Moment hierarchy for the mixed-spin (1, 3/2) Heisenberg model on a modulated body-centred cubic lattice, J = (0.8, 0.3, 1)

Spins 1 (A, B and C sites) and 3/2 (D sites) sit on an infinite body-centred cubic lattice with a periodic pattern of couplings. Its 3D cell has six sites (A1, A2, B, C1, C2, D), and B(1,0,0) is B shifted by (1,0,0) cells. Each cell's 24 bonds form three symmetry classes:
class 1, J₁ = 0.8: A1–B, A1–B(1,0,0), A1–B(0,1,0), A1–B(1,1,0), A2–B, A2–B(1,0,0), A2–B(0,1,0), A2–B(1,1,0) (making sheets)
class 2, J₂ = 0.3: A1–C1, A1–C1(−1,0,0), A1–C1(0,−1,0), A1–C1(−1,−1,0), A2–C2(0,0,−1), A2–C2(−1,0,−1), A2–C2(0,−1,−1), A2–C2(−1,−1,−1) (making sheets)
class 3, J₃ = 1: C1–D, C1–D(−1,0,0), C1–D(0,−1,0), C1–D(−1,−1,0), C2–D, C2–D(−1,0,0), C2–D(0,−1,0), C2–D(−1,−1,0) (making sheets)
H = Σ J Sᵢ·Sⱼ counts each bond once, with ħ = 1. Bound the ground-state energy per site, e.

Bounds and proved ranges are rounded outwards (lower ends down, upper ends up). Gaps and percentages come from the printed numbers.

Let c₁, c₂, c₃ be the means of ⟨S·S⟩ over each class. Then e = (16/15)c₁ + 0.4 c₂ + (4/3)c₃. Squares give a first bound. Their four-spin terms cancel by S×S = iS, and an unbonded pair is given its extreme S·S.
Let S be B's spin, and L₁ the sum over A1, A1(−1,0,0), A1(0,−1,0), A1(−1,−1,0), A2, A2(−1,0,0), A2(0,−1,0), A2(−1,−1,0). For U = −9S − L₁ + iS×L₁ and V = 9 + S·L₁,
  0 ≤ U†·U + V² = 243 + 51S·L₁ + 3L₁².
On average S·L₁ = 8c₁ and L₁² ≤ 72, so 408c₁ ≥ −459.
Let S be C1's spin, and L₂ the sum over A1, A1(1,0,0), A1(0,1,0), A1(1,1,0) and L₃ the sum over D, D(−1,0,0), D(0,−1,0), D(−1,−1,0). For U = −9.7 S − 0.7 L₂ − L₃ + iS×(0.7 L₂ + L₃) and V = 9.7 + S·(0.7 L₂ + L₃),
  0 ≤ U†·U + V² = 282.27 + 39.27 S·L₂ + 55.2 S·L₃ + 1.47 L₂² + 4.2 L₂·L₃ + 3L₃².
On average S·L₂ = 4c₂, S·L₃ = 4c₃, L₂² ≤ 20, L₂·L₃ ≤ 24 and L₃² ≤ 42, so 157.08 c₂ + 220.8 c₃ ≥ −538.47.
Let S be D's spin, and L₃ the sum over C1, C1(1,0,0), C1(0,1,0), C1(1,1,0), C2, C2(1,0,0), C2(0,1,0), C2(1,1,0). For U = −9S − 1.5 L₃ + iS×L₃ and V = 13.5 + S·L₃,
  0 ≤ U†·U + V² = 486 + 68S·L₃ + 6L₃².
On average S·L₃ = 8c₃ and L₃² ≤ 72, so 544c₃ ≥ −918.
Multiplying by 0.002614, 0.002546 and 0.001417 and adding gives e ≥ −3.87158 + R, with the remainder R = 0.00016 c₁ + 0.00008 c₂ + 0.00033 c₃ (rounded away from zero). Since c₁ ≥ −2, c₂ ≥ −2 and c₃ ≥ −5/2, R ≥ −0.00131. So e ≥ −3.8729.

Any state bounds e from above. These repeat a unit along the given cell vectors, perhaps with commuting or disjoint gates on top, so that interval arithmetic can evaluate them on the infinite lattice.
optimized unit | repeated by | e ≤
six unentangled spins | (1,0,0) (0,1,0) (0,0,1) | −3.4666
six spins with 24 commuting gates exp(−iθSᶻSᶻ), one a bond, in local axes | (1,0,0) (0,1,0) (0,0,1) | −3.6950
two 9-site clusters | (1,1,0) (1,−2,0) (0,0,1) | −3.6048
two 9-site clusters joined by three 3-site and three 2-site gates | (1,1,0) (1,−2,0) (0,0,1) | −3.6495

The matrix ⟨P†Q⟩ over any list of operators is positive semidefinite in every state. A ground state averaged over symmetries keeps its energy, so entries can be equated under translations and 16 point operations, and many vanish or coincide by spin symmetries and time reversal. Optimizing over the remaining entries, or moments, is a semidefinite program, whose dual certificate is verified in interval arithmetic. Lists are centred on A1, B, C1 and D, with 1 included, and reach is the sum of an operator's sites' distances from the centre, in bonds. For example, with A1, B, C1 as sites 0 to 2, the matrix's real part, summed over components, includes
P \ Q | S₀ | S₁ | S₂ | iS₀×S₁ | iS₀×S₂
S₀ | 2 | c₁ | c₂ | −c₁ | −c₂
S₁ | c₁ | 2 | ⟨S₁·S₂⟩ | c₁ | 0
S₂ | c₂ | ⟨S₁·S₂⟩ | 2 | 0 | c₂
iS₀×S₁ | −c₁ | c₁ | 0 | 4 − c₁ − ⟨(S₀·S₁)²⟩ | 2⟨S₁·S₂⟩ − Re⟨(S₀·S₁)(S₀·S₂)⟩
iS₀×S₂ | −c₂ | 0 | c₂ | 2⟨S₁·S₂⟩ − Re⟨(S₀·S₁)(S₀·S₂)⟩ | 4 − c₂ − ⟨(S₀·S₂)²⟩

rung | operators added (how many at each centre) | moments | e ≥ | relative gap to −3.6950 | uncertified c₁, c₂, c₃ | seconds
1 | Sᵢ to reach 1 (9+9+9+9) | 23 | −6.5849 | 78% | −2.00, −2.00, −2.74 | <0.1
2 | Sᵢ to reach 2 (35+35+35+35) | 86 | −6.5849 | 78% | −2.00, −2.00, −2.74 | <0.1
3 | Sᵢ·Sⱼ on bonds to reach 1 (8+8+8+8) | 113 | −6.5849 | 78% | −2.00, −2.00, −2.74 | <0.1
4 | Sᵢ×Sⱼ on bonds to reach 1 (8+8+8+8) | 113 | −3.9377 | 6.6% | −1.16, −1.05, −1.71 | 0.1
5 | rank-2 SᵢSⱼ on bonds to reach 1 (8+8+8+8) | 113 | −3.9377 | 6.6% | −1.16, −1.05, −1.71 | 0.1
6 | products of spins two steps apart to reach 2 (162+162+162+162) | 1361 | −3.8036 | 2.9% | −1.12, −1.01, −1.66 | 2
7 | Sᵢ to reach 4 (189+189+189+189); Sᵢ·Sⱼ on bonds to reach 3 (64+64+64+64); Sᵢ×Sⱼ on bonds to reach 3 (64+64+64+64) | 4115 | −3.7608 | 1.8% | −1.10, −1.00, −1.64 | 36
Rank 2 is the symmetric traceless part of the tensor product, and pairs two steps apart get all three products. Three-spin products live on connected triples, as Sᵢ(Sⱼ·Sₖ) and Sᵢ·(Sⱼ×Sₖ). The levels of an eight-arm star require 8c₁ ≥ −9, but rungs 1, 2, 3, 4 and 5 have −16.00, −16.00, −16.00, −9.28 and −9.28. Rung 6 has −8.96.

Starting from rung 6's −3.8036, each group of operators is either dropped or extended by one shell, and the extensions' gains were used to choose rung 7:
operators | e ≥ if dropped | next reach (how many) | moments | e ≥ if extended
Sᵢ | −4.9165 | 3 (91+91+91+91) | 1485 | −3.7723
Sᵢ·Sⱼ on bonds | −3.8377 | 3 (64+64+64+64) | 2245 | −3.8036
Sᵢ×Sⱼ on bonds | −3.8377 | 3 (64+64+64+64) | 3039 | −3.7779
rank-2 SᵢSⱼ on bonds | −3.8036 | not run | – | –
products of spins two steps apart | −3.9377 | not run | – | –
three-spin products | absent | 2 (112+112+112+112) | 1811 | −3.7971
Dropping Sᵢ costs most, 1.1129 or 1025% of that rung's gap. Of the extensions that were run, that of Sᵢ gains most, 0.0313 or 29% of that rung's gap. Adding Sᵢ×Sⱼ on bonds gained 2.6472 at first, but only 0.0341 of that is lost by dropping them now.

Rung 7 raises the −3.8729 worked out above to −3.7608, with a separate certificate that isn't printed. So −3.7608 ≤ e ≤ −3.6950, which is 0.2284 to 0.2942 below the unentangled state's −3.4666. Quantum Monte Carlo on 1536 sites at temperature 1/20 gives an uncertified −3.7351 ± 0.0012, 39% of the way from the lower bound to the upper. Minimizing and maximizing a mean under rung 6 and e ≤ −3.6950 bounds it too.
symmetry-averaged mean | rung 7, uncertified | best trial state | proved range
c₁ | −1.103 | −1.083 | −1.123 to −1.011
c₂ | −0.997 | −0.996 | −1.131 to −0.669
c₃ | −1.639 | −1.606 | −1.673 to −1.559
S·S on A1–A2 (2 steps) | 0.993 | not run | ≥ 0.524
S·S on A1–A1(1,0,0) (2 steps) | 0.972 | not run | ≥ 0.654
S·S on A1–C2 (3 steps) | −0.946 | not run | −1.155 to −0.328
S·S on A1–B(−1,0,0) (3 steps) | −0.927 | not run | not run
S·S on A1–A2(0,0,1) (4 steps) | 0.953 | not run | not run

At other values of J₂, rung 6 and a state with commuting gates, its repeating unit and angles chosen afresh for each row, give these bounds, beside the rung's uncertified means:
J₂ | e ≥ | e ≤ | relative gap | c₁ | c₂ | c₃ | S·S on A1–A2
−0.3 | −3.7749 | −3.6849 | 2.4% | −1.12 | 0.92 | −1.66 | 1.00
−0.1 | −3.5349 | −3.4325 | 3.0% | −1.12 | 0.87 | −1.67 | 1.00
0.1 | −3.5416 | −3.4337 | 3.1% | −1.12 | −0.94 | −1.67 | 1.00
0.5 | −4.0777 | −3.9640 | 2.9% | −1.11 | −1.04 | −1.65 | 1.00
0.7 | −4.3587 | −4.2387 | 2.8% | −1.11 | −1.06 | −1.64 | 0.99
1.1 | −4.9330 | −4.7999 | 2.8% | −1.10 | −1.09 | −1.62 | 0.98